The mixture A₃B₂ in a three-dimensional trap, with Coulomb forces

Three bosons A of mass 3 and two bosons B of mass 1 move in ℝ³, each with p²/2m + ½mx² (ħ = ω = 1). A pair at distance r has V = 0.25/r for AA, V = 0.5/r for AB and V = 1/r for BB. E is the ground-state energy.

Bounds, including those on the pairs' levels, are rounded outwards (lower ones down, upper ones up). The gap and its percentage come from the printed numbers.

The total mass is 9 + 2 = 11. Post's identity makes H − 3/2 a sum of pair terms ½wp² + ½kr² + V, with k = mm′/11 and w = (m + m′)²/(11mm′). Bazley's projection certifies their levels.
pair | number | k | w | √(wk) | first order | level ≥
AA | 3 | 9/11 | 4/11 | 0.54545 | 0.8182 + 0.3455 | 1.1397
AB | 6 | 3/11 | 16/33 | 0.36364 | 0.5455 + 0.4886 | 0.9700
BB | 1 | 1/11 | 4/11 | 0.1818 | 0.2727 + 0.7979 | 0.8399
So E ≥ 1.5 + 3 × 1.1397 + 6 × 0.9700 + 0.8399 = 11.5790.

The internal kinetic energy of A₃ and B₂ can be reshared, since any normalized mix of pᵢ − P/N, pⱼ − P′/N′ and two species' relative momentum is conjugate to r, with P and P′ their total momenta. A share s from N bosons of total mass M gives like pairs w = 4s/M, and n unlike pairs √w = Σ√(s(N − 1)²/Mn) + √((M + M′)²/11MM′n). A gives 0.85 (was 9/11) to AA and 0.15 (was 2/11) to AB; B gives 0.86 (was 9/11) to AB and 0.14 (was 2/11) to BB (0.42 s to optimize).
pair | w, rounded down | √(wk) | first order | level ≥
AA | 0.85 × 4/9 ≥ 0.37777 | 0.55595 | 0.8339 + 0.3422 | 1.1530
AB | [√(0.15 × 2/27) + √(0.86 × 1/12) + √(11/108)]² ≥ 0.47922 | 0.3615 | 0.5423 + 0.4900 | 0.9676
BB | 0.14 × 2 ≥ 0.28000 | 0.1595 | 0.2393 + 0.8518 | 0.8187
Now E ≥ 1.5 + 3 × 1.1530 + 6 × 0.9676 + 0.8187 = 11.5833.

From above take exp(−½Σar²), with a = 0.68 for AA, 0.19 for AB and 0.006 for BB. A pair has ⟨r²⟩ = (3/2)R and ⟨1/r⟩ = 2/√(πR), where R is its resistance in a network of conductances a. Modes within A have stiffness 3 × 0.68 + 2 × 0.19 = 2.42 and within B have stiffness 3 × 0.19 + 2 × 0.006 = 0.582. Energies are rounded up.
pair | R | (3/4)a(1/m + 1/m′) | (3/4)kR | ⟨V⟩ | all such pairs
AA | 2/2.42 ≈ 0.8264 | 0.3400 | 0.5072 | 0.3104 | 3.4728
AB | (2/3)/2.42 + (1/2)/0.582 + 1/1.140 ≈ 2.012 | 0.1900 | 0.4116 | 0.3978 | 5.9964
BB | 2/0.582 ≈ 3.43643 | 0.0090 | 0.2344 | 0.6087 | 0.8521
With the centre of mass, E ≤ 11.8213.

So 11.5833 ≤ E ≤ 11.8213. The gap 0.2380 is 6.1% of the trial state's Σ|⟨V⟩| = 3.93, and resharing gained little. Gaussians of the unrounded widths overshoot the reshared levels by totals of 0.0223 for AA, 0.1227 for AB and 0.0855 for BB, leaving 0.0075 for the trial state's extra kinetic energy and rounding.

Scaling every V gives:
V for AB | A's share to AB | Post | reshared | upper
0.1/r | 0.17 | 8.416 | 8.418 | 8.433
2/r | 0.16 | 20.335 | 20.336 | 21.892